Ground-state bootstrap of a Fermi–Pasta–Ulam–Tsingou chain with fixed ends

On the whole of ℝ³, with ħ = 1, H = ½(p_x² + p_y² + p_z²) + V and
  V = −0.5[x² + (y − x)² + (z − y)² + z²] + 0.1[x⁴ + (y − x)⁴ + (z − y)⁴ + z⁴] + y².
Bound the ground energy E₀ on both sides.

Bounds, including derived ones, are rounded outwards (lower ones down, upper ones up). Widths and growth factors come from the printed numbers, and keep two significant digits.

Expanded, V = 0.2x⁴ − 0.4x³y + 0.6x²y² − 0.4xy³ + 0.2y⁴ − 0.4y³z + 0.6y²z² − 0.4yz³ + 0.2z⁴ − x² + xy + yz − z². The ground state is invariant under (x, y, z) → (−x, −y, −z) and (x, z) → (z, x). The partial derivatives of V are
  V_x = 0.8x³ − 1.2x²y + 1.2xy² − 0.4y³ − 2x + y
  V_y = −0.4x³ + 1.2x²y − 1.2xy² + 0.8y³ − 1.2y²z + 1.2yz² − 0.4z³ + x + z
  V_z = −0.4y³ + 1.2y²z − 1.2yz² + 0.8z³ + y − 2z
Stationarity, ⟨[H, O]⟩ = 0, gives
  O = xp_x: ⟨p_x²⟩ = 0.8⟨x⁴⟩ − 1.2⟨x³y⟩ + 1.2⟨x²y²⟩ − 0.4⟨xy³⟩ − 2⟨x²⟩ + ⟨xy⟩
  O = yp_y: ⟨p_y²⟩ = −0.4⟨x³y⟩ + 1.2⟨x²y²⟩ − 1.2⟨xy³⟩ + 0.8⟨y⁴⟩ − 1.2⟨y³z⟩ + 1.2⟨y²z²⟩ − 0.4⟨yz³⟩ + ⟨xy⟩ + ⟨yz⟩
  O = xp_y − yp_x: −0.4⟨x⁴⟩ + 0.4⟨x³y⟩ − 0.4⟨xy³⟩ − 1.2⟨xy²z⟩ + 1.2⟨xyz²⟩ − 0.4⟨xz³⟩ + 0.4⟨y⁴⟩ + ⟨x²⟩ + 2⟨xy⟩ + ⟨xz⟩ − ⟨y²⟩ = 0
  O = yp_z − zp_y: 0.4⟨x³z⟩ − 1.2⟨x²yz⟩ + 1.2⟨xy²z⟩ − 0.4⟨y⁴⟩ + 0.4⟨y³z⟩ − 0.4⟨yz³⟩ + 0.4⟨z⁴⟩ − ⟨xz⟩ + ⟨y²⟩ − 2⟨yz⟩ − ⟨z²⟩ = 0
So E₀ = ⟨ε⟩, with ε = 0.6x⁴ − 1.2x³y + 1.8x²y² − 1.2xy³ + 0.6y⁴ − 1.2y³z + 1.8y²z² − 1.2yz³ + 0.6z⁴ − 2x² + 2xy + 2yz − 2z².

Every state has ⟨O†O⟩ ≥ 0, and the ground state also has ⟨O†[H, O]⟩ ≥ 0, as O cannot lower its energy. For O = ∂_x + W, with a polynomial W, these are ⟨P⟩ ≥ 0 and ⟨N⟩ ≥ 0, where
  P = xV_x + W² − W_x, N = ½V_xx − 2WV_x + 0.5|∇W|², and likewise in the other variables.

From below:
  O = ∂_x + 0.2x − 0.1y: P₁ = 0.8x⁴ − 1.2x³y + 1.2x²y² − 0.4xy³ − 1.96x² + 0.96xy + 0.01y² − 0.2
  O = ∂_y − 0.1x + 1.5y − 0.1z: P₂ = −0.4x³y + 1.2x²y² − 1.2xy³ + 0.8y⁴ − 1.2y³z + 1.2y²z² − 0.4yz³ + 0.01x² + 0.7xy + 0.02xz + 2.25y² + 0.7yz + 0.01z² − 1.5
  O = ∂_z − 0.1y + 0.2z: P₃ = −0.4y³z + 1.2y²z² − 1.2yz³ + 0.8z⁴ + 0.01y² + 0.96yz − 1.96z² − 0.2
  ε − 0.5P₁ − 0.5P₂ − 0.5P₃ = 0.2x⁴ − 0.4x³y + 0.6x²y² − 0.4xy³ + 0.2y⁴ − 0.4y³z + 0.6y²z² − 0.4yz³ + 0.2z⁴ − 1.025x² + 1.17xy − 0.01xz − 1.135y² + 1.17yz − 1.025z² + 0.95
This equals −1.8 + Σ vᵀGv, where the positive pivots of G's Gaussian elimination show that it is a sum of squares:
  v = (z², yz, y², xy, x², 1), G = [0.2, −0.2, 0.096, 0, 0, −0.5159; −0.2, 0.408, −0.2, 0, 0, 0.585; 0.096, −0.2, 0.2, −0.2, 0.096, −0.5675; 0, 0, −0.2, 0.408, −0.2, 0.585; 0, 0, 0.096, −0.2, 0.2, −0.5159; −0.5159, 0.585, −0.5675, 0.585, −0.5159, 2.75], pivots ≈ 0.20, 0.21, 0.10, 0.016, 0.10, 0.040
  v = (z, x), G = [0.0068, −0.005; −0.005, 0.0068], pivots ≈ 0.0068, 0.0031
Hence E₀ ≥ −1.8.

From above:
  O = ∂_x + 1.3x + 0.192y − 0.037z: N₄ = −2.08x⁴ + 2.8128x³y + 0.0592x³z − 2.6592x²y² − 0.0888x²yz + 0.5792xy³ + 0.0888xy²z + 0.1536y⁴ − 0.0296y³z + 6.4x² − 3.032xy − 0.148xz + 0.216y² + 0.074yz − 0.1358835
  O = ∂_y + 0.192x + 1.98y + 0.192z: N₅ = 0.1536x⁴ + 1.1232x³y + 0.1536x³z − 4.2912x²y² − 0.4608x²yz + 4.4448xy³ + 0.9216xy²z − 0.4608xyz² + 0.1536xz³ − 3.168y⁴ + 4.4448y³z − 4.2912y²z² + 1.1232yz³ + 0.1536z⁴ + 0.216x² − 5.16xy − 0.768xz + 1.2y² − 5.16yz + 0.216z² + 1.997064
  O = ∂_z − 0.037x + 0.192y + 1.3z: N₆ = −0.0296xy³ + 0.0888xy²z − 0.0888xyz² + 0.0592xz³ + 0.1536y⁴ + 0.5792y³z − 2.6592y²z² + 2.8128yz³ − 2.08z⁴ + 0.074xy − 0.148xz + 0.216y² − 3.032yz + 6.4z² − 0.1358835
  −ε − 0.38N₄ − 0.27N₅ − 0.38N₆ = 0.148928x⁴ − 0.172128x³y − 0.063968x³z + 0.36912x²y² + 0.15816x²yz − 0.208944xy³ − 0.31632xy²z + 0.15816xyz² − 0.063968xz³ + 0.138624y⁴ − 0.208944y³z + 0.36912y²z² − 0.172128yz³ + 0.148928z⁴ − 0.49032x² + 0.51724xy + 0.31984xz − 0.48816y² + 0.51724yz − 0.49032z² − 0.43593582
This equals −1.67 + vᵀGv:
  v = (z², yz, y², xz, xy, x², 1), G = [0.148928, −0.086064, 0.031, −0.031984, 0.012, −0.03, −0.24516; −0.086064, 0.30712, −0.104472, 0.06708, −0.09, 0.012, 0.25862; 0.031, −0.104472, 0.138624, −0.06816, −0.104472, 0.031, −0.24408; −0.031984, 0.06708, −0.06816, 0.06, 0.06708, −0.031984, 0.15992; 0.012, −0.09, −0.104472, 0.06708, 0.30712, −0.086064, 0.25862; −0.03, 0.012, 0.031, −0.031984, −0.086064, 0.148928, −0.24516; −0.24516, 0.25862, −0.24408, 0.15992, 0.25862, −0.24516, 1.23406418], pivots ≈ 0.15, 0.26, 0.10, 0.024, 0.074, 0.11, 0.027
Hence E₀ ≤ 1.67.

Give weight 1 to x, y and z and weight 2 to each momentum. Both conditions, for all O up to a total weight, and stationarity, for products of two such O, form a semidefinite program in the moments. Its least and greatest ⟨H⟩ bound E₀, and its duals are checked exactly. The width between the bounds is relative to the zero-point energy, E₀ − min V ≈ 2.43.

constraints | free moments | lower | upper | width | seconds
⟨V⟩ with position moments only | 13 | −2.5001 | none | — | 0.03
weight 2, without ⟨O†[H, O]⟩ ≥ 0 | 12 | −1.68 | none | — | 0.04
weight 2 (13 operators) | 12 | −1.68 | 0.48 | 0.89 | 0.07
weight 3 (32 operators) | 32 | −0.171 | 0.31 | 0.20 | 0.2
weight 4 (71 operators) | 65 | −0.0738 | 0.09 | 0.067 | 1
weight 5 (140 operators) | 129 | −0.071880 | −0.0686 | 0.0013 | 10
weight 6 (259 operators) | 225 | −0.071823 | −0.07179715 | 1.1×10⁻⁵ | 81

Trial states give E₀ ≤ 0.011 (Hartree product) and E₀ ≤ −0.071788 (24 oscillator states a variable). The bootstrap's upper bound passes the first at weight 5.

With constraints left out at weight 4, each bound's distance from the opposite end of the best interval, [−0.071823, −0.07179715], grows by the factor in brackets:

restriction | lower | upper
no O above weight 2 mixes three variables | −0.0740 (×1.1) | 0.09 (×1.0)
⟨O†O⟩ only without momenta | −0.68 (×300) | 0.12 (×1.2)
⟨O†[H, O]⟩ ≥ 0 only to weight 3, stationarity kept | −0.171 (×50) | 0.31 (×2.4)
⟨O†O⟩ only to weight 3 | −0.133 (×31) | 0.11 (×1.1)
no O of weight 4 acts on y | −0.086 (×7.1) | 0.15 (×1.4)

The same constraints bound other means. The further columns are uncertified.

mean of | certified at weight 4 | a loose optimum at weight 2, without ⟨O†[H, O]⟩ ≥ 0 | Hartree product state
x² | [1.27, 1.60] | 2.47 | 1.26
y² | [0.286, 0.312] | 0.35 | 0.26
xy | [0.062, 0.111] | 0.089 | 0 within 10⁻⁴
xz | [−0.8, 0.8] | 0.15 | 0 within 10⁻⁴
x⁴ | [3.4, 4.6] | 6.11 | 3.12
p_x² | [0.33, 0.58] | 0.10 | 0.37

The covariance of x and y is in [0.062, 0.111], so they are correlated. O = x + 0.02y + z − 0.07x³ + 0.02x²y + 0.02yz² − 0.07z³ has zero mean, ⟨O[H, O]⟩ ≤ 0.6201 and ⟨O²⟩ ≥ 0.9005, so E₁ − E₀ ≤ 0.689 (diagonalization gives 0.296). The harmonic approximation min V + ½Σω, with min V ≈ −2.5 and ω ≈ 1.41, 2, 2.83, gives 0.62, which is provably too high.